Local energies for the spin-1 XXZ model on a graph of five sites and seven bonds

The bonds ⟨ij⟩ are 1–2, 1–3, 2–3, 2–4, 2–5, 3–4, 3–5. H = Σ J [Δ SᵢᶻSⱼᶻ − SᵢˣSⱼˣ − SᵢʸSⱼʸ], in the sector whose total Sᶻ is N below its maximum. Enclose the lowest eigenvalue E₀ for
  (a) N = 5; J = 2; Δ = 1
  (b) N = 5; J = 2; Δ = 1/2

Bounds are rounded outwards (lower ones down, upper ones up). Percentages come from the rounded numbers as printed.

(a) Label each site by its number m of steps down from Sᶻ = 1, and write each coefficient as ψ times the root of the product of the binomial coefficients C(2, m). No off-diagonal element is positive, so by Perron–Frobenius some ground state is nonnegative and has every symmetry. Up to the site permutations (1 4 5), (1 4) and (2 3), and flipping all spins, the amplitudes (with their weights) are ψ₁ on 22100 (24), ψ₂ on 22010 (24), ψ₃ on 21110 (48), ψ₄ on 21011 (96), ψ₅ on 20021 (12), ψ₆ on 12011 (16), ψ₇ on 11111 (32). The weight w counts the configurations that share an amplitude, times that product. H is symmetric for the squared norm Σ wψ², and ⟨H⟩ = Σ wψ(Hψ)/Σ wψ². On the amplitudes, H acts as
  (Hψ)₁ = −4ψ₁ − 4ψ₂ − 8ψ₃ − 2ψ₅
  (Hψ)₂ = −4ψ₁ − 2ψ₂ − 4ψ₃ − 8ψ₄
  (Hψ)₃ = −4ψ₁ − 2ψ₂ − 8ψ₄
  (Hψ)₄ = −2ψ₂ − 4ψ₃ − 4ψ₄ − 2ψ₅ − 2ψ₆ − 4ψ₇
  (Hψ)₅ = −4ψ₁ − 16ψ₄ − 6ψ₅
  (Hψ)₆ = −12ψ₄ − 2ψ₆ − 4ψ₇
  (Hψ)₇ = −12ψ₄ − 2ψ₆
The row sums are −18, −18, −14, −18, −26, −18, −14, so E₀ ≥ −26 (Gershgorin).

For any positive ψ, the lowest level is a weighted average of the entry-by-entry ratios Hψ/ψ, as the overlap of ψ with that nonnegative ground state shows. So the least ratio is a lower bound (Barta), while ⟨H⟩ is an upper bound. ψ = (2, 2, 2, 2, 3, 2, 2) gives Hψ = (−38, −36, −28, −38, −58, −36, −28), with ratios of about −19, −18, −14, −19, −19.33, −18, −14. The least gives E₀ ≥ −58/3 ≥ −19.3334, and ⟨H⟩ = (−1824 − 1728 − 2688 − 7296 − 2088 − 1152 − 1792)/(96 + 96 + 192 + 384 + 108 + 64 + 128) = −4642/267 ≤ −17.3857.

ψ = (10, 10, 8, 10, 17, 10, 8) gives Hψ = (−178, −172, −140, −178, −302, −172, −140), with ratios of about −17.8, −17.2, −17.5, −17.8, −17.76, −17.2, −17.5. The least gives E₀ ≥ −89/5 = −17.8, and ⟨H⟩ = (−42720 − 41280 − 53760 − 170880 − 61608 − 27520 − 35840)/(2400 + 2400 + 3072 + 9600 + 3468 + 1600 + 2048) ≤ −17.6349.

ψ = (43, 42, 34, 43, 74, 42, 34) gives Hψ = (−760, −736, −600, −760, −1304, −736, −600), with ratios of about −17.67, −17.52, −17.65, −17.67, −17.62, −17.52, −17.65. The least gives E₀ ≥ −760/43 ≥ −17.6745, and ⟨H⟩ = (−784320 − 741888 − 979200 − 3137280 − 1157952 − 494592 − 652800)/(44376 + 42336 + 55488 + 177504 + 65712 + 28224 + 36992) ≤ −17.6375.

Hence −17.6745 ≤ E₀ ≤ −17.6375, a gap of 0.32% of the trial energy's depth below the best unsymmetrized configuration (at −6). Numerically (uncertified) E₀ ≈ −17.6377, so the lower bound has over 99% of the slack.

(b) Now
  (Hψ)₁ = −3ψ₁ − 4ψ₂ − 8ψ₃ − 2ψ₅
  (Hψ)₂ = −4ψ₁ − ψ₂ − 4ψ₃ − 8ψ₄
  (Hψ)₃ = −4ψ₁ − 2ψ₂ − 8ψ₄
  (Hψ)₄ = −2ψ₂ − 4ψ₃ − 3ψ₄ − 2ψ₅ − 2ψ₆ − 4ψ₇
  (Hψ)₅ = −4ψ₁ − 16ψ₄ − 3ψ₅
  (Hψ)₆ = −12ψ₄ − ψ₆ − 4ψ₇
  (Hψ)₇ = −12ψ₄ − 2ψ₆
The row sums are −17, −17, −14, −17, −23, −17, −14, so E₀ ≥ −23.

ψ = (2, 2, 2, 2, 3, 2, 2) gives Hψ = (−36, −34, −28, −36, −49, −34, −28), with ratios of about −18, −17, −14, −18, −16.33, −17, −14. The least gives E₀ ≥ −18, and ⟨H⟩ = (−1728 − 1632 − 2688 − 6912 − 1764 − 1088 − 1792)/(96 + 96 + 192 + 384 + 108 + 64 + 128) = −1467/89 ≤ −16.4831.

ψ = (13, 13, 11, 13, 19, 13, 11) gives Hψ = (−217, −213, −182, −217, −317, −213, −182), with ratios of about −16.69, −16.38, −16.55, −16.69, −16.68, −16.38, −16.55. The least gives E₀ ≥ −217/13 ≥ −16.6924, and ⟨H⟩ = (−67704 − 66456 − 96096 − 270816 − 72276 − 44304 − 64064)/(4056 + 4056 + 5808 + 16224 + 4332 + 2704 + 3872) ≤ −16.6061.

ψ = (56, 55, 47, 56, 83, 55, 47) gives Hψ = (−930, −915, −782, −930, −1369, −915, −782), with ratios of about −16.61, −16.64, −16.64, −16.61, −16.49, −16.64, −16.64. The least gives E₀ ≥ −782/47 ≥ −16.6383, and ⟨H⟩ = (−1249920 − 1207800 − 1764192 − 4999680 − 1363524 − 805200 − 1176128)/(75264 + 72600 + 106032 + 301056 + 82668 + 48400 + 70688) ≤ −16.6067.

Hence −16.6383 ≤ E₀ ≤ −16.6067, a gap of 0.23% of the trial energy's depth below the best unsymmetrized configuration (at −3). Numerically E₀ ≈ −16.6069, so the lower bound has over 99% of the slack.